Moment bounds for a ligand-bridged pair of ions of spin 1/2 and 1, with a hole

The cluster has four orbitals and four electrons, with model parameters in eV:
- ion A: orbital d₁ at ε = −1; U = 3
- ligand L: orbital p at ε = 0; no interaction
- ion B: orbitals d₁ and d₂ at ε = −3; U = 3, J = 0.5
Each atom has Σ εᵢnᵢ + U Σ nᵢ↑nᵢ↓, plus Kanamori's (U − 5J/2)nᵢnⱼ − 2J Sᵢ·Sⱼ + J(c†ᵢ↑c†ᵢ↓cⱼ↓cⱼ↑ + h.c.) for each pair of its orbitals. The hopping −t Σσ (c†ᵢσ cⱼσ + h.c.) has t = 0.8 for A(d₁)–L(p) and B(d₁)–L(p).

E(S) is this finite model's lowest energy with total spin S, measured from −5.5 eV, the rounded minimum without hopping. Do high-degree operators on single atoms or bilinears between atoms give the better lower bound?

Bounds are rounded outwards (lower ones down, upper ones up, after a tiny safety margin that can shift even round values). Gaps and percentages come from the printed numbers, and those marked ≤ are rounded up.

Writing n(s) for n electrons with spin s, the interacting atoms have these lowest energies at and near their fillings:
- A: 0(0) at 0; 1(1/2) at −1; 2(0) at 1
- B: 1(1/2) at −3; 2(0) at −3.5; 2(1) at −4.5; 3(1/2) at −2.5

Without hopping, a lowest state has 1(1/2) on A, 1(1/2) on L and 2(1) on B, at −1 − 4.5. With it, numerical eigenvectors give E(0) ≤ −0.99363, E(1) ≤ −1.39490 and E(2) ≤ 0.0001. For certified lower bounds we minimize ⟨H⟩ over symmetric moments that make ⟨X†Y⟩ positive semidefinite for X and Y in one list for the whole cluster, in a state annihilated by Σnᵢ − 4, by the total Sᶻ − S and S⁺, and by operators that lead to an impossible sector. The list always has 1, c, c† and the bilinears within each atom.

One route adds the bilinears between atoms, which gives the D, Q and G conditions. The other makes each interacting atom's density matrix positive, and adds the spin-½ parts of its cubic operators c†cc and quintic ones c†c†ccc, with adjoints, in which just one orbital, a hopping one, appears an odd number of times. For example, with B's orbitals numbered in order, the commutator of c₁↑ with that atom's energy is −3c₁↑ + 3n₁↓c₁↑ + 1.5n₂↑c₁↑ + 2n₂↓c₁↑ − 0.5S⁻₂c₁↓ + 0.5c†₁↓c₂↓c₂↑. Spin dressing adds Sᶻc↑ + S⁻c↓, with an ion's spin and another atom's hopping electron.

constraints | moments for each S | seconds | E(0) ≥ | E(1) ≥ | gap/|E(1)|
atomic density matrices | 32, 59 | 0.08 | −2.263 | −2.172 | 56%
those + cubic | 46, 87 | 0.1 | −1.558 | −1.4850 | 6.5%
those + cubic + quintic | 58, 111 | 0.1 | −1.558 | −1.4835 | 6.4%
DQG | 53, 114 | 0.1 | −1.0014 | −1.39491 | ≤0.01%
DQG + atomic density matrices | 56, 119 | 0.1 | −1.0001 | −1.39491 | ≤0.01%
both routes | 72, 151 | 0.2 | −0.9961 | −1.39491 | ≤0.01%
both + spin dressing | 95, 205 | 0.2 | −0.9948 | −1.39491 | ≤0.01%

For the triplet, which hopping takes down to −1.39 eV, DQG ends within 0.01 meV, while the atomic route leaves 88.6 meV. The trial states put the singlet 401.27 meV above the triplet, and the table proves at least 400.1 meV. These are some uncertified optimal moments for S = 1, each rounded on its own, where a hop is Σσ (c†c + h.c.).

mean of | first row | with cubic | DQG | last row | trial state, symmetrized
electrons in A(d₁) | 1.000 | 0.946 | 0.918 | 0.918 | 0.918
electrons in L(p) | 1.000 | 1.052 | 1.094 | 1.094 | 1.094
electrons in B(d₁) | 1.000 | 1.002 | 0.988 | 0.988 | 0.988
electrons in B(d₂) | 1.000 | 1.000 | 1.000 | 1.000 | 1.000
spin squared on A | 0.750 | 0.613 | 0.572 | 0.572 | 0.572
spin squared on B | 1.869 | 1.798 | 1.784 | 1.784 | 1.784
hop A(d₁)–L(p) | 1.518 | 1.379 | 1.439 | 1.439 | 1.439
hop L(p)–B(d₁) | 1.279 | 1.083 | 1.040 | 1.040 | 1.040
spin product of A and B | 0.096 | 0.128 | 0.291 | 0.291 | 0.291

Scaling every hopping changes the comparison as follows.

S | factor | E(S) ≤ | with cubic | gap | DQG | gap
0 | 0.25 | −0.0692 | −0.174 | 151% | −0.0794 | 15%
0 | 0.5 | −0.2702 | −0.566 | 109% | −0.2943 | 8.9%
0 | 2 | −3.0071 | −3.731 | 24% | −3.0097 | 0.086%
0 | 4 | −7.4153 | −8.207 | 11% | −7.4169 | 0.022%
1 | 0.25 | −0.14152 | −0.1710 | 21% | −0.14153 | ≤0.01%
1 | 0.5 | −0.48073 | −0.5493 | 14% | −0.48074 | ≤0.01%
1 | 2 | −3.49554 | −3.5554 | 1.7% | −3.49555 | ≤0.01%
1 | 4 | −7.91970 | −7.9470 | 0.34% | −7.91971 | ≤0.01%